A wire network of seven cells at flux 3/8 per square

· 1 2 3 4
5 5 6 7 ·

Equal digits mark the unit squares of one cell, and thin wires follow the cells' outlines. With f = 3/8 flux quanta per square, bound the lowest eigenvalue λ of (−i d/ds − a)², where a is the vector potential along a wire and junctions are Kirchhoff. In a superconductor, λ sets the Little–Parks shift of Tc.

Bounds are rounded outwards (lower ones down, upper ones up). Percentages come from the printed bounds.

From the picture's lower left corner, the junctions are at A(2, 2), B(3, 2), C(4, 2), D(1, 1), E(2, 1), F(3, 1), G(4, 1), H(2, 0), I(3, 0). A ring of length P whose flux is δ from an integer costs at least (2πδ/P)². Share out each wire's kinetic energy among rings:

cells enclosed | wires | P | flux | level | share | share×level ≥
1 | AD AE DE | 4 | 3/8 | 9π²/256 | 1/4 | 0.0867
3 | BC BF CG FG | 4 | 3/8 | 9π²/256 | 1/4 | 0.0867
4 | CG CG′ | 4 | 3/8 | 9π²/256 | 1/4 | 0.0867
6 | EF EH FI HI | 4 | 3/8 | 9π²/256 | 1/4 | 0.0867
7 | FG FI GI | 4 | 3/8 | 9π²/256 | 1/4 | 0.0867
1, 2, 5 | AB AD BF DH EF EH | 10 | 3/2 | π²/100 | 1/2 | 0.0493
2, 5, 6 | AB AE BF DE DH FI HI | 10 | 3/2 | π²/100 | 1/4 | 0.0246
5, 6, 7 | DE DH EF FG GI HI | 10 | 3/2 | π²/100 | 1/4 | 0.0246
2, 3, 4, 6 | AB AE BC CG′ EH FG FI HI | 10 | 3/2 | π²/100 | 1/4 | 0.0246

No wire's shares may exceed 1 in all, and each wire collects share×level from every ring through it. The phase θ is for later.

wire | cells beside it | ℓ | θ = 2πf∫x dy | share used | cost per probability
AB | 2 | 1 | 0 | 1 | 0.0493 + 0.0246 + 0.0246 = 0.0985
AD | 1 | 2 | −3π/4 | 3/4 | 0.0867 + 0.0493 = 0.1360
AE | 1, 2 | 1 | −3π/2 | 3/4 | 0.0867 + 0.0246 + 0.0246 = 0.1359
BC | 3 | 1 | 0 | 1/2 | 0.0867 + 0.0246 = 0.1113
BF | 2, 3 | 1 | −9π/4 | 1 | 0.0867 + 0.0493 + 0.0246 = 0.1606
CG | 3, 4 | 1 | −3π | 1/2 | 0.0867 + 0.0867 = 0.1734
CG′ | 4 | 3 | −15π/4 | 1/2 | 0.0867 + 0.0246 = 0.1113
DE | 1, 5 | 1 | 0 | 3/4 | 0.0867 + 0.0246 + 0.0246 = 0.1359
DH | 5 | 4 | 0 | 1 | 0.0493 + 0.0246 + 0.0246 = 0.0985
EF | 2, 6 | 1 | 0 | 1 | 0.0867 + 0.0493 + 0.0246 = 0.1606
EH | 5, 6 | 1 | −3π/2 | 1 | 0.0867 + 0.0493 + 0.0246 = 0.1606
FG | 3, 7 | 1 | 0 | 1 | 0.0867 + 0.0867 + 0.0246 + 0.0246 = 0.2226
FI | 6, 7 | 1 | −9π/4 | 1 | 0.0867 + 0.0867 + 0.0246 + 0.0246 = 0.2226
GI | 7 | 2 | −3π | 1/2 | 0.0867 + 0.0246 = 0.1113
HI | 6 | 1 | 0 | 1 | 0.0867 + 0.0246 + 0.0246 + 0.0246 = 0.1605

The cheapest wire bounds the whole, so λ ≥ 0.0985, set by AB and DH. From above, London's trial state has constant modulus. If its phase winds (0, 1, 0, 0, 1, 0, 1) times around the cells, its loop currents 2πj obey Kirchhoff's equations, with lengths as resistances and winding − flux as the source:

4j₁ − j₂ − j₅ = −3/8
−j₁ + 4j₂ − j₃ − j₆ = 1 − 3/8
−j₂ + 4j₃ − j₄ − j₇ = −3/8
−j₃ + 4j₄ = −3/8
−j₁ + 6j₅ − j₆ = 1 − 3/4
−j₂ − j₅ + 4j₆ − j₇ = −3/8
−j₃ − j₆ + 4j₇ = 1 − 3/8

Thus j ≈ (−0.05581, 0.12298, −0.05569, −0.10767, 0.02877, −0.02158, 0.13693), and Σj×(right side) ≈ 0.25992. Times 4π², over the total length 22, this gives λ ≤ 0.4665. The windings (0, 0, 1, 0, 1, 1, 0) give the next-lowest value, 0.4838.

Solving on each wire gives an exact count. The levels below k² number Σ⌊kℓ/π⌋ plus the negative pivots of the Hermitian matrix with diagonal Σ cot kℓ and off-diagonals −Σexp(iθ)/sin kℓ.

Here every kℓ is below π, so only the pivots count.

k | pivots, A to I | count
0.4844 | 4.49, 4.67, 2.93, 1.78, 4.64, 5.66, 3.21, 1.11, 0.0033 | 0
0.4845 | 4.49, 4.67, 2.93, 1.78, 4.64, 5.66, 3.21, 1.11, −0.0057 | 1

The count gives 0.234643 ≤ λ ≤ 0.234741. The rings reach 42% of that upper bound, and London's exceeds it by 99%.

The three methods at this and other fields:

flux f | rings' bound, best shares | λ | London's bound | windings
1/16 | 0.0194 | 0.0338 to 0.0339 | 0.0342 | (0, 0, 0, 0, 0, 0, 0)
1/8 | 0.0704 | 0.130 to 0.131 | 0.137 | (0, 0, 0, 0, 0, 0, 0)
3/16 | 0.109 | 0.233 to 0.234 | 0.271 | (0, 0, 0, 0, 1, 0, 0)
1/4 | 0.143 | 0.263 to 0.264 | 0.381 | (0, 0, 1, 0, 1, 0, 0)
3/8 | 0.0986 | 0.234643 to 0.234741 | 0.467 | (0, 1, 0, 0, 1, 0, 1)
1/2 | 0.154 | 0.230 to 0.231 | 0.477 | (0, 1, 0, 1, 1, 0, 1)